Bottom of the lowest band, from local energies, in a body-centred cubic lattice with space group I4₁32

A particle in the infinite continuum has H = −∇² + V, where

V = −1.5 C₁ + 1.5 C₂
C₁ = sin(x + y) + sin(x − y) + cyclic
C₂ = sin 3x cos y − cos 3x sin z + cyclic

Lengths are in units of a/2π and energies of (2πħ/a)²/2m, for a cube of side a. Reciprocal vectors G = (h, j, l) have integer entries with h + j + l even, and |G|² = h² + j² + l². Bound the least energy E₀, which is measured from V's mean. “+ cyclic” adds the two images, under x → y → z → x, of all the terms before it in its sum.

Bounds are rounded outwards (lower ones down, upper ones up). Percentages come from the printed numbers.

Term by term V ≥ −(1.5×6 + 1.5×6) = −18, and subdividing the cell proves V ≥ v = −6.24. To improve on E₀ ≥ −6.24, write H = (∇ + ∇S)†·(∇ + ∇S) + ε, with S real and periodic. Here ε = V + ∇²S − |∇S|² is the local energy of exp(−S). The first term is nonnegative and annihilates exp(−S), so min ε ≤ E₀ ≤ max ε (Barta).

Build S from C₁ and C₂. Each symmetrized wave C below has −∇²C = tC, so its coefficient in ∇Cᵢ·∇Cⱼ is that in CᵢCⱼ times (tᵢ + tⱼ − t)/2.

wave | t | size at most
C₁ | 2 | 6
C₂ | 10 | 6
C₃ = sin 2x cos y sin z + cyclic | 6 | 3
C₄ = cos(2x + 2y) + cos(2x − 2y) + cyclic | 8 | 6
C₅ = sin 3x sin 2y cos z − cos 3x sin y sin 2z + cyclic | 14 | 6
C₆ = cos 4x + cos 4y + cos 4z | 16 | 3
C₇ = cos 4x cos 2y − cos 4x cos 2z + cyclic | 20 | 6
C₈ = cos 3x sin 3y sin 2z + cyclic | 22 | 3
C₉ = sin 4x cos 3y sin z + sin 4x cos y sin 3z + cyclic | 26 | 6
C₁₀ = cos(4x + 4y) + cos(4x − 4y) + cyclic | 32 | 6
C₁₁ = sin 6x cos y sin z + cyclic | 38 | 3
C₁₂ = cos 6x cos 2y + cos 6x cos 2z + cyclic | 40 | 6

C₁² = 3 + 4 C₃ − (1/2) C₄, so |∇C₁|² = 6 − 4 C₃ + C₄
C₁C₂ = 2 C₃ + (1/2) C₄ + C₅ − C₆ − (1/2) C₇, so ∇C₁·∇C₂ = 6 C₃ + C₄ − C₅ + 2 C₆ + 2 C₇
C₂² = 3/2 − (1/4) C₄ + C₅ + (1/2) C₇ − C₈ + C₉ + (1/4) C₁₀ − C₁₁ − (1/4) C₁₂, so |∇C₂|² = 15 − (3/2) C₄ + 3 C₅ + C₈ − 3 C₉ − (3/2) C₁₀ + 9 C₁₁ + (5/2) C₁₂

For S = s₁C₁ + s₂C₂, ε has mean −6 s₁² − 15 s₂², and its terms include C₁ times −1.5 − 2 s₁ and C₂ times 1.5 − 10 s₂.

The coefficients −0.75 and 0.15 would make ∇²S cancel V. Tuned for a term-by-term estimate, S = 0.15 C₂ gives
ε = −0.3375 − 1.5 C₁ + 0.03375 C₄ − 0.0675 C₅ − 0.0225 C₈ + 0.0675 C₉ + 0.03375 C₁₀ − 0.2025 C₁₁ − 0.05625 C₁₂.
The waves add up to at most 11.228 in size, so E₀ ≥ −11.57, which is no better than v.

Tuned for the true minimum, S = −0.28 C₁ + 0.13 C₂ gives
ε = −0.7239 − 0.94 C₁ + 0.2 C₂ + 0.7504 C₃ + 0.01975 C₄ − 0.1235 C₅ + 0.1456 C₆ + 0.1456 C₇ − 0.0169 C₈ + 0.0507 C₉ + 0.02535 C₁₀ − 0.1521 C₁₁ − 0.04225 C₁₂.
Subdivision proves −2.75 ≤ ε ≤ 2.7 everywhere.

Since min ε is concave in S, it can be maximized numerically, and then proved by subdivision. The listed waves join S in order of their terms' sizes in the last ε above. The shortfall is measured from the upper end of −2.169 ≤ E₀ ≤ −2.168, which Ritz's method and a Schur complement give in 578 fully symmetric functions (the ground state is positive, so it has that symmetry).

waves in S | rounded coefficients of C₁, C₂ | E₀ ≥ | relative shortfall | time
C₁ and C₂ | −0.28, 0.12 | −2.731 | 26% | 2.1 s
+ C₃, C₇ | −0.37, 0.12 | −2.586 | 19% | 0.6 s
+ C₅, C₆, C₁₁ | −0.41, 0.13 | −2.402 | 11% | 0.7 s
+ C₄, C₈, C₉, C₁₀, C₁₂ | −0.40, 0.14 | −2.300 | 6.1% | 0.8 s

Add one wave to C₁ and C₂ and optimize again, for six of the ten others. C₃ with a rounded coefficient of 0.093 gives E₀ ≥ −2.663 (removing 12% of the shortfall), C₅ with −0.0040 gives −2.705 (4.6%), C₆ with −0.0036 gives −2.695 (6.4%) and C₇ with 0.0024 gives −2.664 (12%). C₉ and C₁₁ each remove little or nothing.

Second-order perturbation theory gives −1.5²×3/2 − 1.5²×(3/2)/10 ≈ −3.713, which is provably too low, by about 71% of |E₀|.